A spin-5 Bose gas with collision energies 5, 7, 0, 3, 0, 4: bounds for all particle numbers

N bosons of spin f = 5 share one spatial mode, so each has 11 states. With n_F the number of pairs of total spin F = 0, 2, 4, 6, 8, 10,
H = 5 n₀ + 7 n₂ + 3 n₆ + 4 n₁₀.
Bound the ground-state energy E_N for every N, and the energy per pair e = lim 2E_N/N².

Bounds are rounded outwards (lower ones down, upper ones up), and the certificate's constant and x_F terms down. Gaps and percentages come from the printed numbers, and pair fractions are rounded to sum to 1.

The energy per pair is linear in the fractions x_F of pairs with each F, and any condensate bounds it from above. In one Zeeman state the x_F are squared Clebsch–Gordan coefficients, and the energies are about 4 for |5⟩, 2.105 for |4⟩, 2.660 for |3⟩, 2.025 for |2⟩, 3.073 for |1⟩ and 3.073 for |0⟩. The lowest has x = (0, 0, 35/143, 168/935, 252/1235, 120/323). Among all superpositions of two Zeeman states, the following have the two lowest interior minima. The state √p |4⟩ + √(1 − p) |−1⟩ has at most (40/19) p² + 3.0734 (1 − p)² + (1711/3553) p(1 − p), which is at most 1.366 at p = 0.603. The state √p |4⟩ + √(1 − p) |0⟩ has at most (40/19) p² + 3.0731 (1 − p)² + (6432/3553) p(1 − p), which is at most 1.678 at p = 0.644. Varying all 11 amplitudes gives e ≤ 1.365, with x ≈ (0, 0.027, 0.224, 0.028, 0.448, 0.273).

For k = 1, …, 10, the rank-k multipole's square, N + 2 Σ R_k(F) n_F with the 6j symbol R_k(F) = 11{5 5 F; 5 5 k}, isn't negative. So G_k = Σ R_k(F) x_F ≥ −1/(N − 1), which tends to 0. Minimizing over the x_F under such conditions bounds e from below. Start from e ≥ 0 at x₄ = 1, and each time impose the violated one that gains most. Bounds come from the unrounded minima.
1. G₁ = (−30 x₀ − 27 x₂ − 20 x₄ − 9 x₆ + 6 x₈ + 25 x₁₀)/30 is −2/3 there. Imposing G₁ ≥ 0 gains nothing, but moves the minimum to x₄ = 3/13 and x₈ = 10/13.
2. G₂ = (390 x₀ + 277 x₂ + 60 x₄ − 149 x₆ − 174 x₈ + 225 x₁₀)/390 is −4/13 there. Imposing G₂ ≥ 0 gives e ≥ 0.842, at x₄ = 5/13, x₈ = 100/247 and x₁₀ = 4/19. In its place, G₃ (which was −0.19) would give 0.680.
3. G₇ = (−6630 x₀ + 3366 x₂ − 2720 x₄ + 2439 x₆ + 1089 x₈ + 25 x₁₀)/6630 is −0.0905 there. Imposing G₇ ≥ 0 gives e ≥ 1.277, at x₂ ≈ 0.073, x₄ ≈ 0.277, x₈ ≈ 0.459 and x₁₀ ≈ 0.191. In its place, G₄ (which was −0.081) would give 0.985.
4. G₃ = (−2730 x₀ − 1232 x₂ + 805 x₄ + 1036 x₆ − 924 x₈ + 900 x₁₀)/2730 is −0.044 there. Imposing G₃ ≥ 0 gives e ≥ 1.283, at x₂ ≈ 0.0005, x₄ ≈ 0.1968, x₈ ≈ 0.4826 and x₁₀ ≈ 0.3201. In its place, G₄ (which was −0.015) would give 1.279.
All 10 now hold. As Σ x_F = 1,
5 x₀ + 7 x₂ + 3 x₆ + 4 x₁₀ ≥ 1.2838 + 4.596 G₂ + 4.953 G₇ + 0.1394 G₃ + 4.2126 x₀ + 1.5971 x₆,
so for every N, 1.2838 N(N − 1) − 9.6884 N ≤ 2E_N ≤ 1.365 N(N − 1). This certificate is rounded.

Unrounded, the best condensate has, for k ≤ 8, G₁ ≈ 0.14, G₂ ≈ 2.6×10⁻⁶, G₃ ≈ 0.0030, G₄ ≈ 0.017, G₅ ≈ 0.26, G₆ ≈ 0.18, G₇ ≈ 0.0069, G₈ ≈ 0.054. With its energy rounded up to 1.365, the excess of 0.0812 over 1.2838 comes from the certificate's terms (multiplier times value in the unrounded state), led by 1.5971·0.0285 for x₆ (56%) and 4.953·0.00691 for G₇ (42%). The other 2% is rounding and smaller terms.

Any q of the bosons have at least the q-particle ground energy, so that energy per pair also bounds e. It can be taken for the plain H, or after subtracting the best multiples of the G_k.
q | levels | e ≥, plain | e ≥, with G_k | gap | time
2 | 6 | 0.000 | 1.283 | 7.4% | 1 ms
3 | 18 | 0.301 | 1.283 | 7.4% | 0.1 s
4 | 55 | 0.630 | 1.284 | 7.3% | 0.3 s
6 | 338 | 0.923 | 1.287 | 7.1% | 0.8 s
Gaps are shares of 163/66 − 1.365, the gain over the mean pair energy. So 1.287 ≤ e ≤ 1.365, with the lower bound from the row q = 6, whose own certificate isn't printed. With the energy capped at that upper bound, the linear program proves that the optimal condensate has x₀ ≤ 0.010 and a spin per boson, √(30 G₁), of 1.22 to 2.82.

At finite N, the bounds on E_N are:
N | ≥ (same certificate) | ≥ (linear program at this N) | ≤ (diagonalization) | ≤ (condensate)
5 | −11.4 | 0.0 | 7.9 | 13.7
6 | −9.9 | 0.0 | 13.9 | 20.5
8 | −2.9 | 5.0 | 29.6 | 38.3
9 | 2.6 | 9.4 | 39.1 | 49.2
12 | 26.6 | 28.6 | 76.8 | 90.1